Casimir bounds for Fe₄ as a butterfly

All 4 sites are Fe³⁺ (s = 5/2). H = Σ J Sᵢ·Sⱼ over 5 bonds (model values, cm⁻¹):
J = 10 on 1–2, 1–3, 1–4, 2–3, 2–4
Bound E₀, the lowest of its 1296 energies, by splitting H into solvable pieces.

Bounds are rounded outwards (lower ones down, upper ones up). Gaps come from the printed bounds.

If H is a sum of pieces, E₀ is at least the sum of their lowest eigenvalues. S(A) sums the spins on the sites A, so S(A)² = Σ s(s+1) + 2Σ Sᵢ·Sⱼ. Two such spins of sizes a and b, coupled to c (written a ⊗ b → c), have S(A)·S(B) = [c(c+1) − a(a+1) − b(b+1)]/2. Images are under the 4 symmetries generated by (3 4) and (1 2).

Minimizing each bond, E₀ ≥ −5×10×(5/2)×(5/2 + 1) = −437.5. That would need S₁·S(2,3,4) = −3×8.75 = −26.25, below its minimum −21.25.

A star is a site with some of its neighbours. A linear program shares the couplings among stars:
  5 S₁·S(2,3,4) ≥ −5×(5/2)×(15/2 + 1) = −106.25; likewise S₂·S(1,3,4)
  5 S₁·S(3,4) ≥ −5×(5/2)×(5 + 1) = −75; likewise S₂·S(3,4)
Pairs in several pieces get their full J: 2×5 = 10 on 1–2, 1–3 (and pairs equivalent by symmetry). So E₀ ≥ −2×106.25 − 2×75 = −362.5. No weights do better: ⟨Sᵢ·Sⱼ⟩ = −6.25 on 1–2; −7.5 on 1–3, 1–4, 2–3, 2–4 obeys all such inequalities at this energy. But it makes S(1,2,3)² = 26.25 + 2×(−6.25 − 2×7.5) = −16.25, below its minimum 0.75.

Adding triangles:
  2.5 S(1,2,3)² ≥ 2.5×(1/2)×(3/2) = 1.875; likewise S(1,2,4)²
  5 S₃·S(1,2) ≥ −5×(5/2)×(5 + 1) = −75; likewise S₄·S(1,2)
Pairs in several pieces get their full J: 2×5 = 10 on 1–2, 1–3 (and pairs equivalent by symmetry). Subtract the squares' s(s+1) terms, 15×8.75 = 131.25. So E₀ ≥ 2×1.875 − 2×75 − 131.25 = −277.5. Bicliques such as S(1,2)·S(3,4) gain nothing.

S(A)², S(B)² and S(A)·S(B) commute, so mixed pieces are solvable too, bonded or not:
  10 S(1,2)·S(3,4) + 5 S(1,2)² is least at 5 ⊗ 5 → 0: 10×(−30) + 5×30 = −150
Subtract the squares' s(s+1) terms, 10×8.75 = 87.5. So E₀ ≥ −150 − 87.5 = −237.5.

Any state's mean energy bounds E₀ from above. A collinear state with 3, 4 down frustrates 1–2 and gives −4×62.5 + 62.5 = −187.5. In a coupled state Sᵢ acts as gᵢS(A) (projection theorem), with g = 1 at first. Joining A to B adds the energy K times the product S(A)·S(B), where K = Σ J gᵢgⱼ over the bonds between them:
  Align S(1,2) to 5: g = 1/2, inner bonds 10×6.25 = 62.5.
  Align S(3,4) to 5: g = 1/2.
  S(1,2) with S(3,4), 5 ⊗ 5 → 0: product (0 − 30 − 30)/2 = −30, K = 4×10×(1/2)×(1/2) = 10, energy −300.
So E₀ ≤ 62.5 − 300 = −237.5, with S = 0.

method | certified E₀ | relative gap to −237.50
5 bonds | ≥ −437.50 | 84%
+ 10 stars | ≥ −362.50 | 53%
+ 2 triangles | ≥ −277.50 | 17%
+ 1 biclique | ≥ −277.50 | 17%
1 piece as above | ≥ −237.50 | 0
SDP, ⟨O†O⟩ ≥ 0 for O linear in the spins (3 moments, <0.1 s) | ≥ −262.51 | 11%
SDP, O quadratic (12 moments, <0.1 s) | ≥ −237.5001 | <0.001%
collinear | ≤ −187.50 | 21%
coupled | ≤ −237.50 | 0

The bounds meet: E₀ = −237.5 cm⁻¹ exactly, and the coupled state minimizes every piece of the last split at once.